Ground-state bootstrap of a Fermi–Pasta–Ulam–Tsingou chain with fixed ends

On the whole of ℝ², with ħ = 1, H = ½(p_x² + p_y²) + V and
  V = −[x² + (y − x)² + y²] + [x³ + (y − x)³ − y³] + [x⁴ + (y − x)⁴ + y⁴] − x².
Bound the ground energy E₀ on both sides.

Bounds, including derived ones, are rounded outwards (lower ones down, upper ones up). Widths, growth factors and percentages come from the printed numbers, and keep two significant digits.

Expanded, V = 2x⁴ − 4x³y + 6x²y² − 4xy³ + 2y⁴ + 3x²y − 3xy² − 3x² + 2xy − 2y². The partial derivatives of V are
  V_x = 8x³ − 12x²y + 12xy² − 4y³ + 6xy − 3y² − 6x + 2y
  V_y = −4x³ + 12x²y − 12xy² + 8y³ + 3x² − 6xy + 2x − 4y
Stationarity, ⟨[H, O]⟩ = 0, gives
  O = xp_x: ⟨p_x²⟩ = 8⟨x⁴⟩ − 12⟨x³y⟩ + 12⟨x²y²⟩ − 4⟨xy³⟩ + 6⟨x²y⟩ − 3⟨xy²⟩ − 6⟨x²⟩ + 2⟨xy⟩
  O = yp_y: ⟨p_y²⟩ = −4⟨x³y⟩ + 12⟨x²y²⟩ − 12⟨xy³⟩ + 8⟨y⁴⟩ + 3⟨x²y⟩ − 6⟨xy²⟩ + 2⟨xy⟩ − 4⟨y²⟩
  O = p_x: 8⟨x³⟩ − 12⟨x²y⟩ + 12⟨xy²⟩ − 4⟨y³⟩ + 6⟨xy⟩ − 3⟨y²⟩ − 6⟨x⟩ + 2⟨y⟩ = 0
  O = p_y: −4⟨x³⟩ + 12⟨x²y⟩ − 12⟨xy²⟩ + 8⟨y³⟩ + 3⟨x²⟩ − 6⟨xy⟩ + 2⟨x⟩ − 4⟨y⟩ = 0
So E₀ = ⟨ε⟩, with ε = 6x⁴ − 12x³y + 18x²y² − 12xy³ + 6y⁴ + 7.5x²y − 7.5xy² − 6x² + 4xy − 4y².

Every state has ⟨O†O⟩ ≥ 0, and the ground state also has ⟨O†[H, O]⟩ ≥ 0, as O cannot lower its energy. For O = ∂_x + W, with a polynomial W, these are ⟨P⟩ ≥ 0 and ⟨N⟩ ≥ 0, where
  P = xV_x + W² − W_x, N = ½V_xx − 2WV_x + 0.5|∇W|², and likewise in the other variables.

From below:
  O = ∂_x + 0.2 + 1.2x − 0.7y − 0.2x² + 1.5xy − y²: P₁ = 8.04x⁴ − 12.6x³y + 14.65x²y² − 7xy³ + y⁴ − 0.48x³ + 9.88x²y − 7.5xy² + 1.4y³ − 4.64x² + 0.92xy + 0.09y² + 0.88x − 1.78y − 1.16
  O = ∂_y + 0.5 − 0.6x + 1.7y + 0.3x² − 0.5xy − 0.7y²: P₂ = 0.09x⁴ − 4.3x³y + 11.83x²y² − 11.3xy³ + 8.49y⁴ − 0.36x³ + 4.62x²y − 6.86xy² − 2.38y³ + 0.66x² − 0.54xy − 1.81y² − 0.1x + 3.1y − 1.45
  ε − 0.5P₁ − 0.5P₂ = 1.935x⁴ − 3.55x³y + 4.76x²y² − 2.85xy³ + 1.255y⁴ + 0.42x³ + 0.25x²y − 0.32xy² + 0.49y³ − 4.01x² + 3.81xy − 3.14y² − 0.39x − 0.66y + 1.305
This equals −0.9 + vᵀGv, where the positive pivots of G's Gaussian elimination show that it is a sum of squares:
  v = (y², xy, x², y, x, 1), G = [1.255, −1.425, 1.51, 0.245, 0.136, −1.62; −1.425, 1.74, −1.775, −0.296, −0.183, 1.88; 1.51, −1.775, 1.935, 0.308, 0.21, −2.03; 0.245, −0.296, 0.308, 0.1, 0.025, −0.33; 0.136, −0.183, 0.21, 0.025, 0.05, −0.195; −1.62, 1.88, −2.03, −0.33, −0.195, 2.205], pivots ≈ 1.3, 0.12, 0.088, 0.049, 0.016, 0.050
Hence E₀ ≥ −0.9.

Give weight 1 to x and y and weight 2 to each momentum. Both conditions, for all O up to a total weight, and stationarity, for products of two such O, form a semidefinite program in the moments. Its least and greatest ⟨H⟩ bound E₀, and its duals are checked exactly. The width between the bounds is relative to the zero-point energy, E₀ − min V ≈ 3.03.

constraints | free moments | lower | upper | width | seconds
⟨V⟩ with position moments only | 14 | −2.6667 | none | — | 0.02
weight 2, without ⟨O†[H, O]⟩ ≥ 0 | 11 | −0.75 | none | — | 0.03
weight 2 (8 operators) | 15 | −0.75 | 1.20 | 0.64 | 0.04
weight 3 (16 operators) | 33 | 0.297 | 0.76 | 0.15 | 0.1
weight 4 (30 operators) | 50 | 0.36228 | 0.455 | 0.031 | 0.7
weight 5 (50 operators) | 83 | 0.363220 | 0.36386 | 2.1×10⁻⁴ | 3
weight 6 (80 operators) | 113 | 0.36323211 | 0.3632346 | 8.2×10⁻⁷ | 13
weight 7 (120 operators) | 165 | 0.36323233 | 0.36323235 | 6.6×10⁻⁹ | 54

Trial states give E₀ ≤ 0.67 (Hartree product) and E₀ ≤ 0.36323234 (44 oscillator states a variable). The bootstrap's upper bound passes the first at weight 4.

With constraints left out at weight 5, each bound's distance from the opposite end of the best interval, [0.36323233, 0.36323234], grows by the factor in brackets:

restriction | lower | upper
no product of two momenta | 0.3621 (×92) | 0.452 (×140)
⟨O†[H, O]⟩ ≥ 0 only to weight 4, stationarity kept | 0.36228 (×77) | 0.455 (×150)
⟨O†O⟩ only to weight 4 | 0.36309 (×12) | 0.386 (×36)
no O of weight 5 acts on x | 0.36246 (×63) | 0.436 (×120)
no O of weight 5 acts on y | 0.36263 (×49) | 0.408 (×71)

The same constraints bound other means. The further columns are uncertified.

mean of | certified at weight 5 | a loose optimum at weight 2, without ⟨O†[H, O]⟩ ≥ 0 | Hartree product state
x | [−0.1970, −0.1949] | −0.13 | −0.48
y | [−0.1758, −0.1746] | −0.19 | −0.45
x² | [0.59099, 0.59196] | 0.97 | 0.60
y² | [0.37781, 0.37800] | 0.50 | 0.37
xy | [0.24668, 0.24732] | 0.33 | 0.22
x⁴ | [0.7982, 0.8002] | 1.21 | 0.76
p_x² | [0.81677, 0.81772] | 0.47 | 0.85

The covariance of x and y is in [0.2120, 0.2133], so they are correlated. The variance of y is at least 0.346, so the dipole sum rule makes its polarizability at least 4 × 0.346² ≥ 0.478. A Gaussian with variances 0.23 and 0.26, centred at (0.32, 0.09), gives E₀ ≤ 0.786, above the best upper bound by 14% of the zero-point energy.